Ground-state phase diagram of the lattice gas on the chain

The infinite chain has a site at every integer x, and R is the distance between two sites. Each site has an occupation n = 0 or 1, and H = Σ V nᵢnⱼ + Σ W nᵢnⱼnₖ − Σ μ nᵢ, counting each pair once, with couplings labelled by symmetry class. W acts on every image of the straight row 0, 1, 2 (1 per site).

class | R² | example | pairs per site
1 | 1 | 0 to 1 | 1

Bound the ground-state energy per site, E₀, for all real V₁, W and μ.

With spatial averages θ = ⟨n⟩, P = ⟨nᵢnⱼ⟩ and T = ⟨nᵢnⱼnₖ⟩, the energy per site is E = −μθ + V₁P₁ + WT. An inequality that holds in every state of a small cluster can be averaged over all the cluster's symmetry images. That makes it a linear constraint on these moments in any configuration, periodic or not. Below, a, b, c, … are the values on a cluster's sites, in order, and brackets give the classes of their pairs.

On the pair a at 0, b at 1 [in class 1], L₁ = ⟨(1−a)(1−b)⟩ = 1 − 2θ + P₁ ≥ 0.
On the straight row a at 0, b at 1, c at 2 [ab, bc in class 1; abc in T], ⟨ab(1−c) + bc(1−a)⟩ = 2P₁ − 2T, so L₂ = P₁ − T ≥ 0.
On the sites of L₂, L₃ = ⟨b(1−a)(1−c)⟩ = θ − 2P₁ + T ≥ 0.

These, with the obvious T ≥ 0, enclose a polytope with 4 vertices. As E is linear, its least value at a vertex bounds E₀ from below.

vertex | k with Lₖ = 0 | θ | P₁ | T | E
I | 1, 2, 3 | 1 | 1 | 1 | V₁ + W − μ
II | 2, 3 | 0 | 0 | 0 | 0
III | 1, 2 | 1/2 | 0 | 0 | −μ/2
IV | 1, 3 | 2/3 | 1/3 | 0 | (V₁ − 2μ)/3

Periodic structures realize these:
I: the full lattice.
II: the empty lattice.
III: particles only where x ≡ 0 mod 2 (2-site cell).
IV: vacancies only where x ≡ 0 mod 3 (3-site cell).

As all 4 are realized, the bound is always exact. A realized vertex is a ground state wherever no adjacent vertex (in brackets) is lower:
I: μ ≥ V₁ + W (II), μ ≥ 2V₁ + 2W (III), μ ≥ 2V₁ + 3W (IV).
II: V₁ + W ≥ μ (I), μ ≤ 0 (III), V₁ ≥ 2μ (IV).
III: 2V₁ + 2W ≥ μ (I), μ ≥ 0 (II), 2V₁ ≥ μ (IV).
IV: 2V₁ + 3W ≥ μ (I), 2μ ≥ V₁ (II), μ ≥ 2V₁ (III).

The last table starts from the box in which each moment has its own range, and admits the Lₖ by cluster size. It counts the region's vertices and those that a structure realizes. The searches whose results were kept took under 0.01 s, with candidate clusters and inequalities already listed.

inequalities | vertices | realized | relative volume
none | 8 | 2 | 36.0
up to 2 sites | 8 | 3 | 27.0
up to 3 sites | 4 | 4 | 1.00